Bounds on the magnetization curve of the spin-1 Heisenberg antiferromagnet on a modulated face-centred cubic lattice, J = (1, 2/3, 1/2, 1/4)

Spins 1 sit on an infinite face-centred cubic lattice with a periodic pattern of couplings. Its 3D cell has four sites (A, B1, B2, C), and B1(0,1,0) is B1 shifted by (0,1,0) cells. Each cell's 24 bonds form four symmetry classes:
class 1, J₁ = 1: A–B1, A–B1(0,1,0), A–B1(0,0,1), A–B1(1,0,1), A–B2, A–B2(−1,0,0), A–B2(0,0,1), A–B2(0,−1,1) (making a connected net)
class 2, J₂ = 2/3: B1–C, B1–C(−1,0,0), B1–C(−1,0,−1), B1–C(−1,1,−1), B2–C, B2–C(0,1,0), B2–C(0,1,−1), B2–C(−1,1,−1) (making a connected net)
class 3, J₃ = 1/2: A–C, A–C(−1,0,0), A–C(0,1,0), A–C(−1,1,0) (making sheets)
class 4, J₄ = 1/4: B1–B2, B1–B2(−1,0,0), B1–B2(0,−1,0), B1–B2(−1,−1,0) (making sheets)
H = Σ J Sᵢ·Sⱼ − h Σ Sᶻᵢ counts each bond once, with ħ = 1. Bound the ground-state energy per site e at every h ≥ 0, and the field h* at which all spins become polarized.

Decimal bounds and ranges are rounded outwards (lower ends down, upper ends up). Gaps and the trial energy's size come from the rounded bounds.

Let c₁, c₂, c₃, c₄ be the mean of ⟨S·S⟩ over each class, and m that of ⟨Sᶻ⟩, which by site letter is m = (1/4)m(A) + (1/2)m(B) + (1/4)m(C). Then e = 2c₁ + (4/3)c₂ + (1/2)c₃ + (1/4)c₄ − hm. A piece with total spin T has Tᶻ ≤ T, so any rising line under its levels, plotted against T, is an operator inequality in Tᶻ. Averaged over the piece's symmetry copies, it holds for these means in any state. S₁, S₂, … are a piece's spins as listed, and a sum of spins shares its letter with its quantum number.

The bond A–B1 has levels −2, −1, 1 at T = 0, 1, 2, so c₁ ≥ max[−2, m(A) + m(B) − 2, 2m(A) + 2m(B) − 3].
The bond B1–C likewise gives c₂ ≥ max[−2, m(B) + m(C) − 2, 2m(B) + 2m(C) − 3].
The bond A–C likewise gives c₃ ≥ max[−2, m(A) + m(C) − 2, 2m(A) + 2m(C) − 3].
The bond B1–B2 likewise gives c₄ ≥ max[−2, 2m(B) − 2, 4m(B) − 3].
(a) On the tetrahedron {A, B1, B2, C}, T = S₁+S₂+S₃+S₄ gives S₁·S₂ + S₁·S₃ + S₁·S₄ + S₂·S₃ + S₂·S₄ + S₃·S₄ = (1/2)T(T+1) − 4. Its lowest level for each T is −4, −3, −1, 2, 6 at T = 0, 1, 2, 3, 4, and Tᶻ averages to m(A) + 2m(B) + m(C). So
  2c₁ + 2c₂ + c₃ + c₄ ≥ max[−4, m(A) + 2m(B) + m(C) − 4, 2m(A) + 4m(B) + 2m(C) − 5, 3m(A) + 6m(B) + 3m(C) − 7, 4m(A) + 8m(B) + 4m(C) − 10].
(b) On the eight-arm star {A, B1, B2, B1(0,1,0), B1(0,0,1), B2(−1,0,0), B2(0,0,1), B1(1,0,1), B2(0,−1,1)}, K = S₂+…+S₉ and T = S₁+K give S₁·K = (1/2)T(T+1) − (1/2)K(K+1) − 1. Its lowest level for each T is −2, −3, −4, −5, −6, −7, −8, −9, −1, 8 at T = 0, 1, 2, 3, 4, 5, 6, 7, 8, 9, and Tᶻ averages to m(A) + 8m(B). So
  8c₁ ≥ max[−9, 8m(A) + 64m(B) − 65, 9m(A) + 72m(B) − 73].
(c) On the square pyramid {C, A, A(0,−1,0), B1, B2(0,−1,1)}, K = S₂+S₃, L = S₄+S₅, M = K+L and T = S₁+M give −2S₁·M + K·L = −T(T+1) + (3/2)M(M+1) − (1/2)L(L+1) − (1/2)K(K+1) + 2. Its lowest level for each T is −1, −6, −7, −7, −6, −4 at T = 0, 1, 2, 3, 4, 5, and Tᶻ averages to 2m(A) + 2m(B) + m(C). So
  4c₁ − 4c₂ − 4c₃ ≥ max[−7, 2m(A) + 2m(B) + m(C) − 10, 4m(A) + 4m(B) + 2m(C) − 14].

Minimizing e under these, with c₁ ≤ 1, c₂ ≤ 1, c₃ ≤ 1, c₄ ≤ 1, |m(A)| ≤ 1, |m(B)| ≤ 1 and |m(C)| ≤ 1, gives a broken line:
h | optimal c₁, c₂, c₃, c₄ | optimal m(A), m(B), m(C) | e ≥
0 to 8/3 | −9/8, −15/8, 1, 1 | 3/4, −7/8, 1 | −4
8/3 to 16/3 | −9/8, −11/8, 1, 1 | 3/4, −3/8, 1 | −10/3 − (1/4)h
16/3 to 10 | −9/8, −3/8, 1, 1 | −3/14, 101/112, 23/56 | −2 − (1/2)h
10 to 1310/123 | −97/160, 69/80, 9/32, 1 | 11/160, 149/160, 1 | 21/64 − (469/640)h
1310/123 to 572/41 | −173/328, 71/82, 53/164, 1 | 11/82, 153/164, 1 | 503/984 − (3/4)h
572/41 to 1271/91 | −1/8, 107/118, 131/236, 1 | 22/59, 225/236, 1 | 2105/1416 − (387/472)h
1271/91 to 4066/279 | 49/346, 160/173, 124/173, 1 | 93/173, 333/346, 1 | 4411/2076 − (599/692)h
above 4066/279 | 1, 1, 1, 1 | 1, 1, 1 | 49/12 − h
As e is concave in h, and its slope is at least −1, only the corners need proof, each by a positive combination of the inequalities. For example:
  h = 0: e = (1/6)(−c₃) + (5/12)(−c₄) + (2/3)(2c₁ + 2c₂ + c₃ + c₄) + (2/3)c₁ ≥ −1/6 − 5/12 − 8/3 − 3/4 = −4
  h = 1310/123: e = (11/123)(−m(C)) + (1/123)(c₂ − 2m(B) − 2m(C)) + (283/492)(−c₄) + (203/246)(2c₁ + 2c₂ + c₃ + c₄ − 3m(A) − 6m(B) − 3m(C)) + (1/41)(c₁ − m(A) − 8m(B)) + (10/123)(4c₁ − 4c₂ − 4c₃ − 2m(A) − 2m(B) − m(C)) ≥ −11/123 − 1/41 − 283/492 − 1421/246 − 65/328 − 100/123 = −7357/984
  h = 4066/279: e = (50/279)(−m(C)) + (4/279)(c₂ − 2m(B) − 2m(C)) + (635/1116)(−c₄) + (457/558)(2c₁ + 2c₂ + c₃ + c₄ − 4m(A) − 8m(B) − 4m(C)) + (1/186)(8c₁ − 9m(A) − 72m(B)) + (89/558)(2c₁ − 2c₂ − 2c₃ − 2m(A) − 2m(B) − m(C)) ≥ −50/279 − 4/93 − 635/1116 − 2285/279 − 73/186 − 623/558 = −11707/1116

Trial states give upper bounds. In the cone state the spins have azimuth 0° at A, 180° at B1, 180° at B2, 0° at C in every cell, and one polar angle θ. So e ≤ −(31/12) sin²θ + (49/12) cos²θ − h cos θ, which is least at cos θ = (3/40)h, up to 1.
State 1 has A and C down and the rest up: c₁ = −1, c₂ = −1, c₃ = 1, c₄ = 1 and m = 0, so e ≤ −31/12.
State 2 has all spins up: c₁ = 1, c₂ = 1, c₃ = 1, c₄ = 1 and m = 1, so e ≤ 49/12 − h.

The pieces are added one at a time below. Gaps are relative to 2.583, the size of the trial energy at h = 0. The last column is what the inequalities allow once e is at most the trial energy, before that is rounded.
h | e ≥ from bonds | with (a) | with (b) | with (c) | e ≤ | gap | m over its saturated value
0 | −8.167 | −4.584 | −4.000 | −4.000 | −2.583 (state 1) | 55% | ≤ 0.40
2.5 | −8.167 | −4.584 | −4.000 | −4.000 | −2.817 (cone) | 46% | ≤ 0.56
5 | −8.167 | −5.167 | −4.584 | −4.584 | −3.520 (cone) | 41% | ≤ 0.70
7.5 | −8.459 | −6.167 | −5.750 | −5.750 | −4.692 (cone) | 41% | 0.14 to 0.82
10 | −9.084 | −7.417 | −7.375 | −7.000 | −6.333 (cone) | 26% | 0.35 to 0.91
12.5 | −10.334 | −9.292 | −9.152 | −8.864 | −8.442 (cone) | 16% | 0.57 to 0.99

Above h = 4066/279 the lower bound equals the polarized state's energy, so h* ≤ 4066/279. The cone is lower than that state up to h = 40/3. Small tilts εu, with u = 5, −3, −3, 1 on A, B1, B2, C, do better. As Σ(uᵢ − uⱼ)² is 512, 128, 64 and 0 by class, they change a cell's energy by ε²/2 times hΣSᵢuᵢ² − ΣJSᵢSⱼ(uᵢ − uⱼ)² = 44h − 1888/3, which is negative for h < 472/33. So 14.303 ≤ h* ≤ 14.574.